A moment hierarchy for Ni₈Cu₄ as a 2×6 grid

Sites 1, 6, 7, 12 are Cu²⁺ (s = 1/2); sites 2, 3, 4, 5, 8, 9, 10, 11 are Ni²⁺ (s = 1). H = Σ J Sᵢ·Sⱼ over 16 bonds (model values, cm⁻¹):
J = 20 on 1–2, 5–6, 7–8, 11–12
J = 10 on 1–7, 6–12
J = 8 on 2–3, 2–8, 3–4, 3–9, 4–5, 4–10, 5–11, 8–9, 9–10, 10–11
It has 104,976 states and 4 site symmetries. Enclose its ground-state energy E₀.

Bounds are rounded outwards (lower ones down, upper ones up). Gaps and percentages come from the printed bounds.

Luttinger–Tisza. As a matrix, J + diag(μ) ⪰ 0 for μ = 42.7 on {1,6,7,12}, 28.3 on {2,5,8,11} and 24.1 on {3,4,9,10}. Then H + ½Σ μSᵢ² is a sum of squares, and E₀ ≥ −½Σ μ s(s+1) = −½(4×42.7×0.75 + 4×28.3×2 + 4×24.1×2) ≥ −273.65. With s² instead, unentangled states have ⟨H⟩ ≥ −126.15.

Or split H into solvable pieces and their symmetry images, and add up the minima. S(A) sums the spins on the sites A:
  4 S₂·S(1,3,8) ≥ −4×1×(5/2 + 1) = −14; likewise S₅·S(4,6,11), S₈·S(2,7,9) and S₁₁·S(5,10,12)
  4 S₃·S(2,4,9) ≥ −4×1×(3 + 1) = −16; likewise S₄·S(3,5,10), S₉·S(3,8,10) and S₁₀·S(4,9,11)
  5 S₁·S(2,7) ≥ −5×(1/2)×(3/2 + 1) = −6.25; likewise S₆·S(5,12), S₇·S(1,8) and S₁₂·S(6,11)
  11 S₁·S₂ ≥ −11×(1/2)×(1 + 1) = −11; likewise S₅·S₆, S₇·S₈ and S₁₁·S₁₂
Pairs in several pieces get their full J: 11 + 5 + 4 = 20 on 1–2; 2×5 = 10 on 1–7; 2×4 = 8 on 2–3, 2–8, 3–4, 3–9 (and pairs equivalent by symmetry). So E₀ ≥ −4×14 − 4×16 − 4×6.25 − 4×11 = −189. Luttinger–Tisza's optimum would make 4 S₃·S(2,4,9) ≈ −24.0, below its minimum.

Singlets on 1–7, 2–8, 3–9, 4–10, 5–11, 6–12 give E₀ ≤ −2×7.5 − 4×16 = −79.

Matrix-product states of spin 0 keeping 10 and 30 multiplets (0.3 s) certify E₀ ≤ −175.578 and −175.578. From below, minimize ⟨H⟩ over moments that obey ⟨O†O⟩ ≥ 0 for O in a growing span of operators, and two commutator conditions that any ground state meets. Quadratics are Sᵢ·Sⱼ, Sᵢ×Sⱼ and the symmetric traceless tensors SᵢᵃSⱼᵇ (also with i = j). Gaps are relative to the best trial energy, −175.578:
  the identity and the 12 spins, which is Luttinger–Tisza with the best μ (21 moments, <0.1 s): E₀ ≥ −272.98, gap 55%
  + quadratics on the 16 bonds (150 moments, <0.1 s): E₀ ≥ −179.18, gap 2.1%
  + quadratics on 34 pairs within distance 2 (364 moments, 0.1 s): E₀ ≥ −177.33, gap 1.0%
  + quadratics on all 66 pairs (546 moments, 0.6 s): E₀ ≥ −176.37, gap 0.45%
  + ⟨[H, Sᵢ·Sⱼ×Sₖ]⟩ = 0 (546 moments, 0.5 s): E₀ ≥ −176.27, gap 0.39%
  + ⟨[O†, [H, O]]⟩ ≥ 0 (546 moments, 2 s): E₀ ≥ −176.09, gap 0.29%
  + Sᵢ(Sⱼ·Sₖ) and Sᵢ·Sⱼ×Sₖ on connected sites (1733 moments, 5 s): E₀ ≥ −175.628, gap 0.028%
So −14.6357 ≤ E₀/12 ≤ −14.6315. Entanglement gains at least −126.15 + 175.578 = 49.428 cm⁻¹, and the enclosure's width, 0.05, is 0.10% of that.

The quadratics gain 96.61 in reaching −176.37. That bound falls to −179.72 (3% of the gain lost) without Sᵢ·Sⱼ, falls to −188.48 (13% of the gain lost) without Sᵢ×Sⱼ and falls to −176.40 (under 1% of the gain lost) without the tensors.

Uncertified mean ⟨Sᵢ·Sⱼ⟩ in the last relaxation (trial state in brackets), for 30 of the 66 pairs:
  distance 1: −0.920 (−0.920) on 4 pairs like 1–2, −0.253 (−0.253) on 2 pairs like 1–7, −1.152 (−1.151) on 4 pairs like 2–3, −1.163 (−1.164) on 2 pairs like 2–8, −1.249 (−1.248) on 2 pairs like 3–4, −1.343 (−1.344) on 2 pairs like 3–9
  distance 2: 0.391 (0.391) on 4 pairs like 1–3
  distance 3: −0.294 (−0.294) on 4 pairs like 1–4
  distance 4: 0.200 (0.200) on 4 pairs like 1–5
  distance 5: −0.085 (−0.085) on 2 pairs like 1–6
The pieces' gap of 7.6% arises as the trial state's unrounded correlations give 4 S₂·S(1,3,8) ≈ −12.9 against −14, 4 S₃·S(2,4,9) ≈ −15.0 against −16, 5 S₁·S(2,7) ≈ −5.87 against −6.25 and 11 S₁·S₂ ≈ −10.12 against −11.

With ⟨H⟩ at most the trial energy, quadratics and commutators certify that in any ground state ⟨Sᵢ·Sⱼ⟩, averaged over the 2 pairs like 1–7, is in [−0.266, −0.234], out of [−0.75, 0.25]. Likewise S(S+1) ≤ 0.3, so the total spin is 0. As no loop is frustrated, Lieb–Mattis agrees.